Low levels of a power plus a logarithm, bounded by tangent power laws

In the continuum in three dimensions, H = −∇² + V(r) (ħ = 1, mass ½), with V(r) = ln r − 4/r. A level (n,ℓ) has n radial nodes and angular momentum ℓ. Bound (0,0), (0,1), (1,0), (0,2), (1,1), (2,0), (1,2), (2,1) and (1,3), with errors relative to each level's kinetic energy.

Bounds are rounded outwards (lower ones down, upper ones up). Errors and gaps come from the printed numbers.

Here V′ = 4/r² + 1/r is positive, and V″ = −(8 + r)/r³. If V is a convex function of h(r), each tangent c + a h lies below V and bounds every level from below, by min–max. Concavity gives upper bounds. Any contact radius t is valid. The tables round the best t, and give the tangent's a and c, the level in the potential a h, and the bound that results. Errors are measured from the middle of the node count's intervals, in the last table.

For h = −1/r, rV″ + 2V′ = 1/r is positive, so V is convex in h. Then a = 4 + t and c = 1 + ln(t). The Coulomb levels give E ≥ c − 0.25a²/N², with N = n + ℓ + 1. This is best where t³V′ = 4t + t² equals 2N².
level | N | t | a | c | level of a h | lower | error
(0,0) | 1 | 0.45 | 4.450 | 0.201 | −4.951 | −4.75 | 4.6%
(0,1) | 2 | 1.46 | 5.460 | 1.378 | −1.863 | −0.49 | 6.4%
(1,0) | 2 | 1.46 | 5.460 | 1.378 | −1.863 | −0.49 | 16%
(0,2) | 3 | 2.7 | 6.7000 | 1.9933 | −1.2469 | 0.746 | 6.1%
(1,1) | 3 | 2.7 | 6.700 | 1.993 | −1.247 | 0.74 | 18%
(2,0) | 3 | 2.7 | 6.700 | 1.993 | −1.247 | 0.74 | 26%
(1,2) | 4 | 4 | 8.0000 | 2.3863 | −1.0000 | 1.386 | 16%
(2,1) | 4 | 4 | 8.000 | 2.386 | −1.000 | 1.38 | 27%
(1,3) | 5 | 5.3 | 9.300 | 2.6677 | −0.8649 | 1.802 | 15%

For h = r², rV″ − V′ = −12/r² − 2/r is negative, so V is concave in h. Then a = 2/t³ + 0.5/t² and c = −6/t − 0.5 + ln(t). The oscillator gives E ≤ c + M√a, with M = 4n + 2ℓ + 3. This is best where t³V′ = 4t + t² equals 0.5M².
level | M | t | a | c | level of a h | upper | error
(0,0) | 3 | 0.92 | 3.159 | −7.105 | 5.332 | −1.77 | 56%
(0,1) | 5 | 2.1 | 0.3293 | −2.615 | 2.869 | 0.26 | 34%
(1,0) | 7 | 3.3 | 0.1016 | −1.124 | 2.231 | 1.11 | 69%
(0,2) | 7 | 3.3 | 0.1016 | −1.124 | 2.231 | 1.11 | 23%
(1,1) | 9 | 4.7 | 0.04190 | −0.229 | 1.842 | 1.62 | 53%
(2,0) | 11 | 6 | 0.02315 | 0.292 | 1.674 | 1.97 | 72%
(1,2) | 11 | 6 | 0.023148 | 0.2918 | 1.6736 | 1.966 | 42%
(2,1) | 13 | 7.4 | 0.01407 | 0.691 | 1.542 | 2.24 | 59%
(1,3) | 13 | 7.4 | 0.014066 | 0.6907 | 1.5418 | 2.233 | 34%

For h = ln r, rV″ + V′ = −4/r² is negative, so V is concave in h. Then a = 4/t + 1 and c = −4(1 + ln(t))/t. By scaling, E ≤ c + a[ε − ½ ln a], where ε is a node-count bound for −∇² + ln r.
level | ε | t | a | c | level of a h | upper | error
(0,0) | 1.0444 | 0.64 | 7.250 | −3.4607 | 0.3908 | −3.06 | 30%
(0,1) | 1.6412 | 1.71 | 3.339 | −3.594 | 3.467 | −0.12 | 14%
(1,0) | 1.8475 | 2.3 | 2.73913 | −3.188 | 3.681 | 0.50 | 37%
(0,2) | 2.0134 | 3 | 2.3333 | −2.7981 | 3.7094 | 0.912 | 7.3%
(1,1) | 2.151 | 3.6 | 2.111 | −2.534 | 3.752 | 1.22 | 21%
(2,0) | 2.2897 | 4.3 | 1.930 | −2.287 | 3.785 | 1.50 | 35%
(1,2) | 2.3875 | 4.9 | 1.81633 | −2.1137 | 3.7945 | 1.681 | 13%
(2,1) | 2.491 | 5.6 | 1.714 | −1.945 | 3.808 | 1.87 | 22%
(1,3) | 2.5798 | 6.2 | 1.6452 | −1.8223 | 3.8347 | 2.013 | 9.2%

A validated node count gives the true levels. They are shown with the gap between the best bounds above, the uncertified kinetic energy and mean radius, and the local power 1 + rV″/V′ there:
level | E between | envelope gap | ⟨T⟩ | ⟨r⟩ | power
(0,0) | −4.524 and −4.523 | 34% | 4.95 | 0.664 | −0.86
(0,1) | −0.372 and −0.371 | 20% | 1.86 | 1.79 | −0.69
(1,0) | −0.189 and −0.188 | 53% | 1.87 | 2.24 | −0.64
(0,2) | 0.8210 and 0.8211 | 13% | 1.24 | 3.08 | −0.56
(1,1) | 0.959 and 0.960 | 39% | 1.24 | 3.75 | −0.52
(2,0) | 1.065 and 1.066 | 61% | 1.25 | 4.23 | −0.49
(1,2) | 1.5487 and 1.5488 | 30% | 0.998 | 5.20 | −0.43
(2,1) | 1.6458 and 1.6459 | 49% | 1.00 | 5.89 | −0.40
(1,3) | 1.9329 and 1.9330 | 24% | 0.872 | 6.64 | −0.38

Of the eight steps between these levels in order of energy, the envelopes prove (0,0) < (0,1) and (1,0) < (0,2). Convexity in −1/r itself (Baumgartner–Grosse–Martin) puts (1,0) above (0,1), (1,1) above (0,2), (2,0) above (1,1) and (2,1) above (1,2), in fact by 0.18, 0.14, 0.11 and 0.097. Concavity in r² puts (1,0) below (0,2), (2,0) below (1,2) and (2,1) below (1,3), in fact by 1.0, 0.48 and 0.29.